Slicing a valley into transverse oscillators

(a) A particle in two dimensions has H = −∇² + V with V = x⁴ − 2x² + 16x⁴y² (ħ²/2m = 1). E₀ is its lowest energy. Bound E₀ from below by solving for y at fixed x, and from above by a trial state.
(b) As in (a), with V = 2x⁴ − 2x² + 16x⁴y².
(c) As in (a), with V = 4x⁴ − 2x² + 16x⁴y².

Bounds are rounded outwards (lower ones down, upper ones up). Gaps and percentages come from the rounded numbers as printed.

(a) At fixed x the y oscillator has energy at least 4x². So E₀ is at least the lowest level of a particle on the line, for which now V = x⁴ + 2x². Its ground state is even, so work on x > 0. For real W(x), integrating ‖ψ′ + Wψ‖² by parts gives H = A†A + U, with A = d/dx + W and U = V + W′ − W² (W(0) = 0 leaves no boundary term). As A†A ≥ 0, E₀ ≥ inf U, and a number lies under U if the difference can be written with no negative term.

With W = ax, U = x⁴ + (2 − a²)x² + a, and inf U is largest near a = 1.62. For W = 3x/2,
  W′ = 3/2 and W² = 9x²/4
  U = x⁴ − x²/4 + 3/2
  U − 95/64 = x⁴ − x²/4 + 1/64 = (x² − 1/8)² ≥ 0
so E₀ ≥ 95/64 > 1.48.

With W = bx² + ax, U = (1 − b²)x⁴ − 2abx³ + (2 − a²)x² + 2bx + a, and inf U is largest near a = 1.61 and b = 0.213. For W = x²/6 + 5x/3,
  W′ = x/3 + 5/3 and W² = x⁴/36 + 5x³/9 + 25x²/9
  U = 35x⁴/36 − 5x³/9 − 7x²/9 + x/3 + 5/3
  U − 23/15 = 35x⁴/36 − 5x³/9 − 7x²/9 + x/3 + 2/15 = (x − 4/5)²(35x²/36 + x + 1/5) + x/75 + 2/375 ≥ 0
so E₀ ≥ 23/15 > 1.53.

Upper bound, in the plane. Under ψ², let x and y be independent Gaussians with variances α and β, and means 0. The Gaussian has ⟨H⟩ = 1/(4α) + 1/(4β) + 3α² − 2α + 48α²β, and α = 1/4 and β = 1/4 give E₀ ≤ 1 + 1 − 5/16 + 3/4 = 39/16 < 2.44.

So 1.53 ≤ E₀ ≤ 2.44, a gap of 30% of the zero-point energy (3.03). Numerically (uncertified) E₀ ≈ 2.027. On the same scale the lower bounds 1.48 and 1.53 miss it by 18% and 16%, and the upper by 14%. The problem on the line has its level near 1.678, so slicing causes 70% of the best lower bound's miss.

(b) At fixed x the y oscillator has energy at least 4x². So E₀ is at least the lowest level of a particle on the line, for which now V = 2x⁴ + 2x².

With W = ax, U = 2x⁴ + (2 − a²)x² + a, and inf U is largest near a = 1.77. For W = 5x/3,
  W′ = 5/3 and W² = 25x²/9
  U = 2x⁴ − 7x²/9 + 5/3
  U − 119/75 = 2x⁴ − 7x²/9 + 2/25 = 2(x² − 1/5)² + x²/45 ≥ 0
so E₀ ≥ 119/75 > 1.58.

With W = bx² + ax, U = (2 − b²)x⁴ − 2abx³ + (2 − a²)x² + 2bx + a, and inf U is largest near a = 1.75 and b = 0.353. For W = x²/4 + 7x/4,
  W′ = x/2 + 7/4 and W² = x⁴/16 + 7x³/8 + 49x²/16
  U = 31x⁴/16 − 7x³/8 − 17x²/16 + x/2 + 7/4
  U − 5/3 = 31x⁴/16 − 7x³/8 − 17x²/16 + x/2 + 1/12 = (x − 2/3)²(31x²/16 + 27x/16 + 3/16) + x³/48 + 5x²/36 ≥ 0
so E₀ ≥ 5/3 > 1.66.

Upper bound, in the plane. The Gaussian has ⟨H⟩ = 1/(4α) + 1/(4β) + 6α² − 2α + 48α²β, and α = 1/6 and β = 1/3 give E₀ ≤ 3/2 + 3/4 − 1/6 + 4/9 = 91/36 < 2.53.

So 1.66 ≤ E₀ ≤ 2.53, a gap of 32% of the zero-point energy (2.69). Numerically (uncertified) E₀ ≈ 2.189. On the same scale the lower bounds 1.58 and 1.66 miss it by 23% and 20%, and the upper by 13%. The problem on the line has its level near 1.853, so slicing causes 64% of the best lower bound's miss.

(c) At fixed x the y oscillator has energy at least 4x². So E₀ is at least the lowest level of a particle on the line, for which now V = 4x⁴ + 2x².

With W = ax, U = 4x⁴ + (2 − a²)x² + a, and inf U is largest near a = 2.00. For W = 2x,
  W′ = 2 and W² = 4x²
  U = 4x⁴ − 2x² + 2
  U − 7/4 = 4x⁴ − 2x² + 1/4 = 4(x² − 1/4)² ≥ 0
so E₀ ≥ 7/4 = 1.75.

With W = bx² + ax, U = (4 − b²)x⁴ − 2abx³ + (2 − a²)x² + 2bx + a, and inf U is largest near a = 1.96 and b = 0.563. For W = x²/2 + 2x,
  W′ = x + 2 and W² = x⁴/4 + 2x³ + 4x²
  U = 15x⁴/4 − 2x³ − 2x² + x + 2
  U − 17/9 = 15x⁴/4 − 2x³ − 2x² + x + 1/9 = (x − 2/3)²(15x²/4 + 3x + 1/4) + x²/12 ≥ 0
so E₀ ≥ 17/9 > 1.88.

Upper bound, in the plane. The Gaussian has ⟨H⟩ = 1/(4α) + 1/(4β) + 12α² − 2α + 48α²β, and α = 1/6 and β = 1/3 give E₀ ≤ 3/2 + 3/4 + 4/9 = 97/36 < 2.70.

So 1.88 ≤ E₀ ≤ 2.70, a gap of 31% of the zero-point energy (2.68). Numerically (uncertified) E₀ ≈ 2.426. On the same scale the lower bounds 1.75 and 1.88 miss it by 25% and 20%, and the upper by 10%. The problem on the line has its level near 2.108, so slicing causes 58% of the best lower bound's miss.